How much frustration a ferromagnet on a modulated pyrochlore lattice survives, J = (−1, J₂, −0.5)

Spins 1/2 sit on an infinite pyrochlore lattice with a periodic pattern of couplings. Its 3D cell has four sites (A1 to A4), and A4(0,1,0) is A4 shifted by (0,1,0) cells. Each cell's twelve bonds form three symmetry classes:
class 1, J₁ = −1: A1–A3, A1–A4(0,1,0), A2–A3(1,0,1), A2–A4 (making chains)
class 2, J₂ > 0: A1–A3(1,0,0), A1–A4, A2–A3, A2–A4(0,1,1) (making chains)
class 3, J₃ = −0.5: A1–A2, A1–A2(0,0,−1), A3–A4, A3–A4(−1,1,0) (making chains)
H = Σ J Sᵢ·Sⱼ counts each bond once, with ħ = 1. Bound J₂*, the largest J₂ at which the fully polarized state is a ground state.

Bounds are rounded outwards (lower ones down, upper ones up), and a tiny safety margin can shift even round values. Gaps and percentages come from the printed bounds.

Let p₁, p₂, p₃ average the singlet projector Π = 1/4 − S·S by class. A cell's energy exceeds the polarized state's by 4p₁ − 4J₂p₂ + 2p₃. Three spins obey aΠ₁₂ + bΠ₂₃ ≥ Π₁₃/(1/a + 1/b) for a, b > 0, like conductances in series. The path A1–A4(0,1,0)–A3(1,0,0) spans a class-2 bond. Sharing each ferromagnetic coupling among that path's symmetry copies gives 1 to its one class-1 bond and 1/2 to its one class-3 bond. So J₂* ≥ 1/(1 + 2) = 1/3.

To test magnons of long wavelength, tilt the spins by small angles proportional to u = 0, 1, 0, 1 on A1, A2, A3, A4, growing by 0, −1 and 1 per cell along the axes. A bond's Π is then proportional to (Δu)², and by class Σ(Δu)² is 0, 2 × 1² = 2 and 2 × 1² = 2. So J₂* ≤ (0.5 × 2)/2 = 1/2 = 0.5.

Each of these optimized states lies below the polarized one for J₂ over its entry, by interval arithmetic.
state | J₂* ≤
two magnons over 3000 nearby relative positions, with Bloch phases (0°, 0°, 0°) per cell | 0.484
three magnons over 9000 nearby relative positions, with Bloch phases (180°, 180°, 0°) per cell | 0.495
eight unentangled spins, repeated by (1,1,1) (1,−1,0) (0,0,1), with p₂ = 0.50 | 0.501
one 16-site cluster, repeated by (1,1,2) (1,1,0) (1,−1,0), with p₂ = 0.62 | 0.440
one 16-site cluster joined by four 4-site gates, repeated by (1,1,1) (1,−1,1) (1,−1,−1), with p₂ = 0.63 | 0.427
A search for compact bound states of four magnons found none that beats one magnon.

Spread the coefficients of 4p₁ − 4J₂p₂ + 2p₃ over a cluster to make an operator W, perhaps with added terms whose weights cancel over equivalent places. If W ≥ 0, then summing its symmetry copies shows that no state lies below the polarized one, so J₂* ≥ J₂. Here are six of 50 clusters tried with tuned weights, each the best trade-off of bound and simplicity in its size range, except IV, picked as a weaker contrast:
I, a tetrahedron with one of its twelve neighbours: A1, A2, A3, A4, A1(0,−1,0)
II, a tetrahedron with four of its twelve neighbours: A1, A2, A3, A4, A1(−1,0,0), A2(−1,0,−1), A4(−1,1,0), A1(0,−1,0)
III, a class-3 bond with its eight neighbours: A1, A2, A3(1,0,0), A4(0,1,1), A4(0,1,0), A3(1,0,1), A1(0,0,1), A2(0,0,−1), A3, A4
IV, a hexagon with six of its twelve neighbours: A1, A2, A3(1,0,1), A1(1,0,1), A2(1,0,0), A3(1,0,0), A4, A4(1,1,1), A3, A3(2,0,1), A4(1,0,0), A4(0,1,0)
V, A1 with its six neighbours and six further sites: A1, A2, A2(0,0,−1), A3, A4(0,1,0), A4, A3(1,0,0), A2(0,1,0), A2(−1,0,−1), A3(0,1,0), A4(−1,1,0), A1(−1,0,0), A1(0,1,0)
VI, a tetrahedron with ten of its twelve neighbours: A1, A2, A3, A4, A1(−1,0,0), A2(−1,0,−1), A4(−1,1,0), A1(0,−1,0), A2(0,−1,−1), A3(1,−1,0), A1(0,0,1), A3(1,0,1), A4(0,1,1), A2(0,0,−1)
The table has the best J₂ at which a search by Newton's method certified each, to 0.001, with the number of free weights in brackets.
cluster | sites | equal weights | tuned weights | added pair terms | added four-site terms | gap relative to 0.427 | seconds
I | 5 | 0.313 | 0.338 (4) | none free | none free | 21% | 0.2
II | 8 | 0.345 | 0.374 (10) | 0.378 (16) | 0.384 (82) | 10% | 2
III | 10 | 0.366 | 0.382 (7) | 0.384 (10) | 0.387 (58) | 9.4% | 9
IV | 12 | 0.299 | 0.350 (7) | 0.366 (15) | not run | 14% | 9
V | 13 | 0.374 | 0.387 (9) | 0.389 (22) | not run | 8.9% | 20
VI | 14 | 0.338 | 0.386 (22) | 0.389 (65) | not run | 8.9% | 120

At J₂ = 0.38, number the sites of III from 1 to 10 and share out these weights evenly:
Π, class 1, total 4: 1.75 over 1–5, 2–6; 1.82 over 1–9, 2–10; 0.43 over 3–8, 4–7
Π, class 2, total −1.52: −0.51 over 1–3, 2–4; −0.73 over 1–10, 2–9; −0.28 over 5–8, 6–7
Π, class 3, total 2: 0.66 over 1–2; 0.67 over 1–8, 2–7; 0.35 over 3–5, 4–6; 0.32 over 9–10
Interval Cholesky factorization proves W ≥ 0.0022 outside the polarized multiplet, where it vanishes, so J₂* ≥ 0.38. The table's 0.382 comes from a separate certificate at that J₂, with the weights tuned to seven decimals.

The best lower bound is the table's entry for V with added pair terms, whose certificate isn't printed. So 0.389 ≤ J₂* ≤ 0.427. Cluster V closes 59% of the distance from 1/3 to 0.427. The softest single magnon found would put the threshold at 0.500, which the state of one 16-site cluster joined by four 4-site gates proves too high by at least 0.073.